Ground state of 5 logarithmic charges on the interval (−1, 3) beside 3 fixed charges

5 classical unit charges move on the interval (−1, 3), with the pair energy −ln|x − x′|. Each also has the energy U(x) = −2 ln|x + 1| − ln|x| − (3/2) ln|x − 3|, from a charge 2 fixed at −1, a charge 1 fixed at 0 and a charge 3/2 fixed at 3. Find the lowest energy E₀, and how many charges lie on each side of 0.

Bounds, including the cost of any other n, are rounded outwards (lower ones down, upper ones up). Gaps come from the printed bounds.

With the order fixed, and the number n of charges left of 0, every term is convex, so the energy lies above its tangent plane and a stationary point is that sector's minimum. Following Stieltjes, let y = Π(x − x_i). The force on x_i from the other mobile charges is y″/(2y′), and must equal U′ = −2/(x + 1) − 1/x − (3/2)/(x − 3). So (x³ − 2x² − 3x)y″ + (9x² − 13x − 6)y′ vanishes at all 5 zeros of y, and is a multiple of y. The leading power fixes the factor as 65x + λ, with λ still free.

Moving 65xy to the left leaves a tridiagonal eigenvalue problem for λ:
1 ↦ −65x
x ↦ −56x² − 13x − 6
x² ↦ −45x³ − 30x² − 18x
x³ ↦ −32x⁴ − 51x³ − 36x²
x⁴ ↦ −17x⁵ − 76x⁴ − 60x³
x⁵ ↦ −105x⁵ − 90x⁴
The leading minors of λ minus this matrix, by the three-term recursion, are
λ
λ² + 13λ − 390
λ³ + 43λ² − 1008λ − 11700
λ⁴ + 94λ³ − 435λ² − 84168λ + 35100
λ⁵ + 170λ⁴ + 4789λ³ − 199788λ² − 4426308λ + 25131600
λ⁶ + 275λ⁵ + 21109λ⁴ + 159237λ³ − 24738498λ² − 310853700λ + 2585115000

The last has 6 real roots. Each gives a y with a different n, as isolating its zeros in interval arithmetic shows, so every sector is covered. Σx and E use the unrounded zeros.
λ | Σx | zeros | n | E, at least
−142.323 | −2.195 | −0.835, −0.641, −0.425, −0.223, −0.071 | 5 | 14.5781
−94.38 | 0.625 | −0.794, −0.557, −0.307, −0.102, 2.385 | 4 | 2.1907
−53.709 | 3.017 | −0.737, −0.443, −0.159, 1.808, 2.548 | 3 | −5.9794
−20.49 | 4.971 | −0.656, −0.281, 1.251, 2.032, 2.625 | 2 | −10.5968
5.812 | 6.518 | −0.532, 0.748, 1.484, 2.149, 2.668 | 1 | −12.255261
30.089 | 7.946 | 0.388, 0.989, 1.636, 2.232, 2.7 | 0 | −11.2817
Each sector attains its E, so −12.255261 ≤ E₀ ≤ −12.255260, with n = 1. Any other n costs at least 0.97 more. For n = 1, y ≈ x⁵ − 6.518x⁴ + 13.85x³ − 8.797x² − 3.279x + 3.385.

Cluster bounds, for comparison. Averaging over all subsets of m charges, E is 20/(m(m − 1)) times the mean energy of a subset in the weaker field tU, with t = (m − 1)/4. The same equation gives a subset's minimum. The last column is the gap per pair, relative to the unit coupling.
m | t | best positions | minimum | factor | lower bound | gap
2 | 1/4 | 0.643, 2.516 | −1.67413 | 10 | −16.742 | 45%
3 | 1/2 | −0.512, 1.375, 2.548 | −4.32979 | 10/3 | −14.433 | 22%
4 | 3/4 | −0.524, 0.96, 1.897, 2.624 | −7.89119 | 5/3 | −13.152 | 9.0%